A one-dimensional cluster A₂B₂ with contact forces

The real line holds two bosons A of mass 2 and two bosons B of mass 1. H = Σpᵢ²/2mᵢ + Σgᵢⱼδ(xᵢ − xⱼ) over six pairs (ħ = 1), where g(AA) = −3, g(AB) = −2 and g(BB) = 2. Is A₂B₂ stable, and where is the bottom E of its spectrum?

Decimal bounds, including those on the margin of stability, are rounded outwards (lower ones down, upper ones up). Percentages come from the printed bounds.

A pair of reduced mass μ has the cusp exp(−κ|x|), with κ = −μg: κ(AA) = 3 × 1 = 3, κ(AB) = 2 × 2/3 = 4/3 and κ(BB) = −2 × 1/2 = −1. So A₂ is bound at −½ × 3 × 3 = −9/2 and AB is bound at −½ × 4/3 × 2 = −4/3.

Hall–Post: the internal kinetic energy is the sum of the pairs' relative ones with weights (mᵢ + mⱼ)/6, and each weight divides that pair's energy. Dropping the BB repulsion leaves E ≥ −(9/2)/(2/3) − 4 × (4/3)/(1/2) = −209/12 ≥ −17.4167.

Barta: E is at least the least Hψ/ψ of any positive ψ. The product ψ of the six cusps cancels every δ, and decays in each gap at the rate a = Σκ of the pairs spanning it. With vᵢ = −∂ᵢ ln ψ/mᵢ, the four orderings up to reflection have
ordering | a | v | Hψ/ψ = −Σ½mv² | probability
AABB | 17/3, 16/3, 5/3 | −17/6, 1/6, 11/3, 5/3 | −289/36 − 1/36 − 121/18 − 25/18 = −97/6 | 595/2531
ABAB | 17/3, 14/3, 5/3 | −17/6, 1, 3/2, 5/3 | −289/36 − 1/2 − 9/4 − 25/18 = −73/6 | 680/2531
ABBA | 17/3, 14/3, 17/3 | −17/6, 1, −1, 17/6 | −289/36 − 1/2 − 1/2 − 289/36 = −307/18 | 100/2531
BAAB | 5/3, 14/3, 5/3 | −5/3, −3/2, 3/2, 5/3 | −25/18 − 9/4 − 9/4 − 25/18 = −131/18 | 1156/2531
The least value, in ABBA, proves E ≥ −307/18 ≥ −17.0556. The probabilities go as 1/Πa, halved for ABBA and BAAB with no separate mirror image, and averaging gives E ≤ −168067/15186 ≤ −11.0672.

The v need not be a gradient. Squaring ∂ᵢ + mᵢvᵢ proves E ≥ −max Σ½mv² whenever the separation speeds of two neighbours, before and after their exchange, add up to at least −2g: 6 for AA, 4 for AB and −4 for BB. The optimum rounds to this, with v reversed and negated in mirror images.
ordering | v | Σ½mv²
AABB | −2.53, 0.47, 3.06, 1.06 | 11.8654
ABAB | −2.68, 0.11, 1.52, 2.19 | 11.8969
ABBA | −2.33, 1, −1, 2.33 | 11.8578
BAAB | −2.71, −1.5, 1.5, 2.71 | 11.8441
In AABB, for instance, AA has 2 × 3 = 6, AB has 2.59 + 1.41 = 4 with ABAB and BB has 2 × (−2) = −4. Hence E ≥ −11.8969.

For an upper bound, let the rate in a gap depend freely on the two groups that it separates: a = 5.4 for A–AB₂, 2.1 for B–A₂B, 5 for A₂–B₂ and 5.1 for AB–AB.
ordering | probability | v | Σ½mv² | contacts Σga
AABB | 0.2914 | −2.7, 0.2, 2.9, 2.1 | 13.74 | −16.2 − 10 + 4.2 = −22
ABAB | 0.2857 | −2.7, 0.3, 1.5, 2.1 | 11.79 | −10.8 − 10.2 − 4.2 = −25.2
ABBA | 0.0556 | −2.7, 0.3, −0.3, 2.7 | 14.67 | −10.8 + 10.2 − 10.8 = −11.4
BAAB | 0.3673 | −2.1, −1.5, 1.5, 2.1 | 8.910 | −4.2 − 15.3 − 4.2 = −23.7
The unrounded entries give E ≤ −11.4895, and sums of 3, 8 and 24 such functions, with identical particles told apart and then symmetrized, give −11.5649, −11.6149 and −11.6251 (0.94 s).

Against E ≤ −11.6251, relative gaps are 50% for Hall–Post, 47% for Barta and 2.1% for the unrounded v, whose bound is −11.8679 (9 ms). Dropping the BB repulsion lowers that to −13.796. Uncertified, the optimum's multipliers (and the trial state) give probability 0.282 (0.330) to BAAB, 0.364 (0.319) to AABB and 0.287 (0.295) to ABAB, the trial state's three likeliest orderings, while ⟨δ⟩ is 3.45 (3.44) for AA, 1.83 (1.83) for AB and 0.63 (0.83) for BB.

The same bound on the fragments gives thresholds of at least −9.0503 for B + A₂B, −9/2 for A₂ + B₂, −8/3 for AB + AB and at least −2.1436 for A + AB₂. So A₂B₂ is stable, by at least 2.5748, or about 22% of |E|.